Moment bounds for a linear bridge between formally e_g¹ and e_g³ ions

The cluster has five orbitals and six electrons, with model parameters in eV:
- ion A: orbitals z² and x²−y² at ε = −3; U = 8, J = 1
- ligand L: orbital z at ε = 0; no interaction
- ion B: orbitals z² and x²−y² at ε = −17; U = 8, J = 1
Each atom has Σ εᵢnᵢ + U Σ nᵢ↑nᵢ↓, plus Kanamori's (U − 5J/2)nᵢnⱼ − 2J Sᵢ·Sⱼ + J(c†ᵢ↑c†ᵢ↓cⱼ↓cⱼ↑ + h.c.) for each pair of its orbitals. The hopping −t Σσ (c†ᵢσ cⱼσ + h.c.) has t = 1.2 for A(z²)–L(z) and B(z²)–L(z).

E(S) is this finite model's lowest energy with total spin S, measured from −35 eV, the rounded minimum without hopping. Do high-degree operators on single atoms or bilinears between atoms give the better lower bound?

Bounds are rounded outwards (lower ones down, upper ones up). Gaps and percentages come from the printed numbers, and those marked ≤ are rounded up.

Writing n(s) for n electrons with spin s, the interacting atoms have these lowest energies at and near their fillings:
- A: 0(0) at 0; 1(1/2) at −3; 2(0) at 1; 2(1) at −1
- B: 2(0) at −27; 2(1) at −29; 3(1/2) at −32; 4(0) at −30

Without hopping, a lowest state has 1(1/2) on A, 2(0) on L and 3(1/2) on B, at −3 − 32. With it, numerical eigenvectors give E(0) ≤ −1.34710, E(1) ≤ −1.44371 and E(2) ≤ 1.5679. For certified lower bounds we minimize ⟨H⟩ over symmetric moments that make ⟨X†Y⟩ positive semidefinite for X and Y in one list for the whole cluster, in a state annihilated by Σnᵢ − 6, by the total Sᶻ − S and S⁺, and by operators that lead to an impossible sector. The list always has 1, c, c† and the bilinears within each atom.

One route adds the bilinears between atoms, which gives the D, Q and G conditions. The other makes each interacting atom's density matrix positive, and adds the spin-½ parts of its cubic operators c†cc and quintic ones c†c†ccc, with adjoints, in which just one orbital, a hopping one, appears an odd number of times. For example, with A's orbitals numbered in order, the commutator of c₁↑ with that atom's energy is −3c₁↑ + 8n₁↓c₁↑ + 5n₂↑c₁↑ + 6n₂↓c₁↑ − S⁻₂c₁↓ + c†₁↓c₂↓c₂↑. Spin dressing adds Sᶻc↑ + S⁻c↓, with an ion's spin and another atom's hopping electron.

constraints | moments for each S | seconds | E(0) ≥ | E(1) ≥ | gap/|E(1)|
atomic density matrices | 49, 91 | 0.2 | −1.940 | −1.809 | 25%
those + cubic | 81, 155 | 0.5 | −1.592 | −1.4698 | 1.8%
those + cubic + quintic | 145, 283 | 0.8 | −1.544 | −1.4693 | 1.8%
DQG | 76, 165 | 0.3 | −1.3691 | −1.44372 | ≤0.01%
DQG + atomic density matrices | 82, 175 | 0.7 | −1.3622 | −1.44372 | ≤0.01%
both routes | 162, 335 | 0.9 | −1.3504 | −1.44372 | ≤0.01%
both + spin dressing | 200, 421 | 1.4 | −1.3486 | −1.44372 | ≤0.01%

For the triplet, which hopping takes down to −1.44 eV, DQG ends within 0.01 meV, while the atomic route leaves 25.59 meV. The trial states put the singlet 96.61 meV above the triplet, and the table proves at least 95.11 meV. These are some uncertified optimal moments for S = 1, each rounded on its own, where a hop is Σσ (c†c + h.c.).

mean of | first row | with cubic | DQG | last row | trial state, symmetrized
electrons in A(z²) | 0.519 | 0.275 | 0.252 | 0.252 | 0.252
electrons in A(x²−y²) | 1.000 | 1.000 | 1.000 | 1.000 | 1.000
electrons in L(z) | 1.481 | 1.583 | 1.606 | 1.606 | 1.606
electrons in B(z²) | 1.014 | 1.146 | 1.143 | 1.143 | 1.143
electrons in B(x²−y²) | 1.986 | 1.997 | 2.000 | 2.000 | 2.000
spin squared on A | 1.370 | 1.051 | 1.023 | 1.023 | 1.023
spin squared on B | 0.750 | 0.638 | 0.638 | 0.638 | 0.638
hop A(z²)–L(z) | 1.238 | 1.204 | 1.174 | 1.174 | 1.174
hop L(z)–B(z²) | 1.158 | 0.778 | 0.760 | 0.760 | 0.760
spin product of A and B | 0.115 | 0.209 | 0.252 | 0.252 | 0.252

Scaling every hopping changes the comparison as follows.

S | factor | E(S) ≤ | with cubic | gap | DQG | gap
0 | 0.25 | −0.1183 | −0.1240 | 4.8% | −0.1205 | 1.9%
0 | 0.5 | −0.4263 | −0.4647 | 9.0% | −0.4357 | 2.2%
0 | 2 | −3.7360 | −4.471 | 20% | −3.7621 | 0.70%
0 | 4 | −9.8124 | −10.801 | 10% | −9.8210 | 0.088%
1 | 0.25 | −0.11957 | −0.11977 | 0.17% | −0.11958 | ≤0.01%
1 | 0.5 | −0.44048 | −0.4439 | 0.78% | −0.44049 | ≤0.01%
1 | 2 | −4.08562 | −4.1589 | 1.8% | −4.08563 | ≤0.01%
1 | 4 | −10.15380 | −10.2405 | 0.85% | −10.15381 | ≤0.01%